Saturation field of competing exchange on a six-coordinated trigonal net, J = (1, −2)

Spins 1/2 sit on an infinite six-coordinated trigonal net. Its 3D cell has six sites (A1 to A6), and A2(−1,0,0) is A2 shifted by (−1,0,0) cells. Each cell's 18 bonds form two symmetry classes:
class 1, J₁ = 1: A1–A2, A1–A2(−1,0,0), A1–A5, A1–A5(−1,0,0), A2–A3, A2–A3(1,0,0), A3–A6(0,0,1), A3–A6(1,0,1), A4–A5(0,0,−1), A4–A5(−1,0,−1), A4–A6, A4–A6(1,0,0) (making one-dimensional strands)
class 2, J₂ = −2: A1–A6, A1–A6(0,1,0), A2–A4, A2–A4(1,−1,1), A3–A5(0,−1,0), A3–A5(0,−1,1) (making chains)
H = Σ J Sᵢ·Sⱼ − h Σ Sᶻᵢ counts each bond once, with ħ = 1. Bound h*, the least h at which the fully polarized state is a ground state.

Bounds are rounded outwards (lower ones down, upper ones up), and a tiny safety margin can shift even round values. Gaps and percentages come from the printed bounds.

Let p₁, p₂ average the singlet projector Π = 1/4 − S·S by class, and n average ν = 1/2 − Sᶻ. A cell's energy exceeds the polarized state's by −12p₁ + 12p₂ + 6hn. Since 0 ≤ Πᵢⱼ ≤ νᵢ + νⱼ, and the antiferromagnetic couplings sum to 4 at A1, h* ≤ 4.

Give a magnon, or one flipped spin, the amplitudes u = 0, 1, −1, 1, −1, 0 on A1, A2, A3, A4, A5, A6 in every cell. A bond's Π is then (Δu)²/2, and by class Σ(Δu)² is 8 × 1² + 4 × 2² = 24 and 0. So h* ≥ 24/(2 × 4) = 3.

Each of these optimized states lies below the polarized one for h under its entry, by interval arithmetic.
state | h* ≥
one magnon, with Bloch phases (32°, −110°, 109°) per cell | 3.079
six unentangled spins, repeated by (1,0,0) (0,1,0) (0,0,1), with n = 0.05 | 2.838
one 12-site cluster, repeated by (1,0,−1) (1,−1,1) (0,1,0), with n = 0.07 | 2.840
one 12-site cluster joined by three 4-site gates, repeated by (1,0,−1) (1,−1,1) (0,1,0), with n = 0.08 | 2.843
A search for compact bound states of two, three or four magnons found none that beats one magnon.

Spread the coefficients of −12p₁ + 12p₂ + 6hn over a cluster to make an operator W, perhaps with added terms whose weights cancel over equivalent places. If W ≥ 0, then summing its symmetry copies shows that no state lies below the polarized one, so h* ≤ h. Here are six of 50 clusters tried with tuned weights, each the best trade-off of bound and simplicity in its size range, except V, picked as a weaker contrast:
I, a class-2 bond with two of its ten neighbours: A1, A6, A4, A2(−1,0,0)
II, a square with two of its 16 neighbours and one further site: A1, A2, A4, A6, A1(0,−1,0), A4(1,−1,1), A5(0,−1,0)
III, a square with four of its 16 neighbours and one further site: A1, A2, A4, A6, A3, A3(0,0,−1), A5(0,−1,0), A6(0,1,0), A2(−1,1,−1)
IV, a hexagon with six of its 20 neighbours: A1, A2, A3, A5(0,−1,0), A1(0,−1,0), A6, A2(−1,0,0), A4(0,−1,1), A4, A3(0,0,−1), A4(1,−1,1), A4(−1,0,0)
V, a class-1 hexagon with six of its 18 neighbours: A1, A2, A3, A6(1,0,1), A4(0,0,1), A5, A4, A2(0,0,1), A3(0,1,0), A5(0,−1,0), A6(0,1,0), A1(1,−1,1)
VI, a class-2 bond with eight of its ten neighbours and four further sites: A1, A6, A4, A2(−1,0,0), A2, A4(−1,0,0), A3(0,0,−1), A5(−1,0,0), A1(0,−1,0), A6(0,1,0), A3, A5(−1,0,−1), A5(0,−1,0), A3(−1,1,−1)
The table has the best h at which a search by Newton's method certified each, to 0.001, with the number of free weights in brackets.
cluster | sites | equal weights | tuned weights | added pair terms | added three-site terms | gap relative to 3.079 | seconds
I | 4 | 4.001 | 4.001 (1) | none free | none free | 30% | 0.3
II | 7 | 4.885 | 3.465 (5) | 3.262 (11) | 3.249 (16) | 5.5% | 2
III | 9 | 6.095 | 3.465 (7) | 3.221 (25) | 3.180 (65) | 3.3% | 12
IV | 12 | 4.076 | 3.465 (12) | 3.115 (52) | not run | 1.2% | 7
V | 12 | 6.473 | 4.001 (1) | 3.253 (3) | not run | 5.7% | 5
VI | 14 | 4.543 | 3.361 (15) | 3.119 (65) | not run | 1.3% | 49

At h = 3.47, number the sites of II from 1 to 7 and share out these weights evenly:
Π, class 1, total −12: −4 over 1–2, 3–4; −8 over 5–7, 6–7
Π, class 2, total 12: 4 over 1–4, 2–3; 8 over 2–6, 4–5
ν, total 20.82: 3.5 over 1, 3; 2.92 over 2, 4; 6.9 over 5, 6; 7.5 over 7
With 1 to 6 flipped spins, W's lowest levels are 0.0041, 0.063, 0.43, 2.5, 5.2, 8.4, and no other sector of flipped spins goes below the least of them. Interval Cholesky factorization proves W ≥ 0.0041 outside the polarized state, where it vanishes, so h* ≤ 3.47. The table's 3.465 comes from a separate certificate at that h, with the weights tuned to seven decimals.

The best upper bound is the table's entry for IV with added pair terms, whose certificate isn't printed. So 3.079 ≤ h* ≤ 3.115. Cluster IV closes 96% of the distance from 4 to 3.079. No state tried beats the single magnon's 3.079, but the bounds leave room for one.